Glauber dynamics of a lattice gas on the tetragonal lattice

Every site of the tetragonal lattice (each site has 4 in-plane bonds and 2 interlayer bonds) has a particle (●) or none (○). A configuration's weight has a factor 0 per in-plane bond with both ends occupied, 1/2 per interlayer bond with both ends occupied and 1/4 per particle. At rate 1 each site is redrawn given the rest. Bound the generator's least nonzero decay rate Δ, for all large periodic systems whose sides are multiples of 6 cells.

All bounds and ranges are rounded outwards (lower limits down, upper ones up). The percentage width comes from the printed bounds.

Dobrushin's bound. A one-site difference between two coupled copies heals at rate 1. It spreads to a neighbour no faster than its influence, the total variation by which it changes that neighbour's law. So Δ ≥ 1 − Σ influence. Throughout, outside neighbours are treated as independent, even if shared or adjacent, which only adds cases. A site's law, as one neighbour (the partner) changes, with one row for each value of its odds:
other neighbours | odds ●:○ without the partner | P(●) if the partner is ●, ○ | influence
in-plane bond:
in-plane ●●●, interlayer ●● | 0:1 | 0, 0 | 0
in-plane ○○○, interlayer ●● | 1:16 | 0, 1/17 | 1/17
in-plane ○○○, interlayer ●○ | 1:8 | 0, 1/9 | 1/9
in-plane ○○○, interlayer ○○ | 1:4 | 0, 1/5 | 1/5
interlayer bond:
in-plane ●●●●, interlayer ● | 0:1 | 0, 0 | 0
in-plane ○○○○, interlayer ● | 1:8 | 1/17, 1/9 | 8/153
in-plane ○○○○, interlayer ○ | 1:4 | 1/9, 1/5 | 4/45
Here 1 − (4·1/5 + 2·4/45) gives Δ ≥ 1/45.

Pairs. Minus the generator is a sum H of projectors hₓ = 1 − (conditional average over site x), which commute unless adjacent, so H² ≥ H + Σ{h,h′} over bonds. Also {h,h′} ≥ −c(h + h′), with c the two sites' maximal correlation given the rest. The largest distinct values:
bond | their odds without each other | joint weights | c²
in-plane | 1:4, 1:4 | [[0,1], [1,4]] | 1²/(1·5·1·5) = 1/25
interlayer | 1:4, 1:4 | [[1,8], [8,32]] | 32²/(9·40·9·40) = 16/2025
So the largest c on each bond equals the largest influence, and this gains nothing on Dobrushin.

The coefficient of h may depend on the other sites, which h leaves alone. An exact check shows {h,h′} + ah + a′h′ ≥ 0 with these a, listed by the site's odds without its partner, for partner ●, ○ (a dash where h vanishes):
interlayer bond: 1:8 → 0.327, 0.035; 1:4 → 0.411, 0.045
in-plane bond: 1:16 → –, 0.059; 1:8 → –, 0.112; 1:4 → –, 0.201
Over its bonds, a site's a add up to 2·0.327 + 4·0.059 = 0.89 amid in-plane ○○○○, interlayer ●●; 0.035 + 0.411 + 4·0.112 = 0.894 amid in-plane ○○○○, interlayer ●○; 2·0.045 + 4·0.201 = 0.894 amid in-plane ○○○○, interlayer ○○. The largest possible sum is 0.894, so Δ ≥ 0.106.

Clusters. A semidefinite program shares the products in H² among the bonds and the connected sets of k sites, so that each set's Σb{h,h′} + Σah is ≥ 0 for every boundary. Then Δ ≥ 1 − Σa, summed over the sets that contain a site.
k | shapes | boundary cases | Δ ≥ (each a constant) | Δ ≥ (each a depends on the neighbours) | unknowns in the latter | seconds
2 | 2 | 14 | 0.0222 | 0.111 | 7 | 0.02
3 | 3 | 99 | 0.116 | 0.185 | 38 | 0.1
4 | 11 | 799 | 0.193 | 0.247 | 142 | 1
Without the positive products of non-neighbours, k = 4 gives 0.145.

Upper bound. Δ ≤ ⟨H²⟩/⟨H⟩ for any test function. Take Σεₓuₓ, with u = 1, 0 on ●, ○ and ε alternating in sign. With dₓ = hₓuₓ, the ratio is 1 + 2Σ_bonds Re(ε*ε′)⟨dd′⟩/Σ_sites |ε|²⟨d²⟩. Each average lies between its extremes over all boundary conditions of a surrounding patch:
patch | ⟨d²⟩ | ⟨dd′⟩ in-plane | ⟨dd′⟩ interlayer | Δ ≤
12 sites (0.04 s) | 0.062 to 0.161 | 0.0066 to 0.0267 | 0.0025 to 0.0133 | 0.805
14 sites (0.06 s) | 0.062 to 0.161 | 0.0066 to 0.0267 | 0.0025 to 0.0133 | 0.805
20 sites (2 s) | 0.062 to 0.143 | 0.0066 to 0.0261 | 0.0025 to 0.0133 | 0.781
Per cell, the last is 1 + (−4·0.0066 − 2·0.0025)/(0.143). So 0.247 ≤ Δ ≤ 0.781, a width of 68% of the upper bound.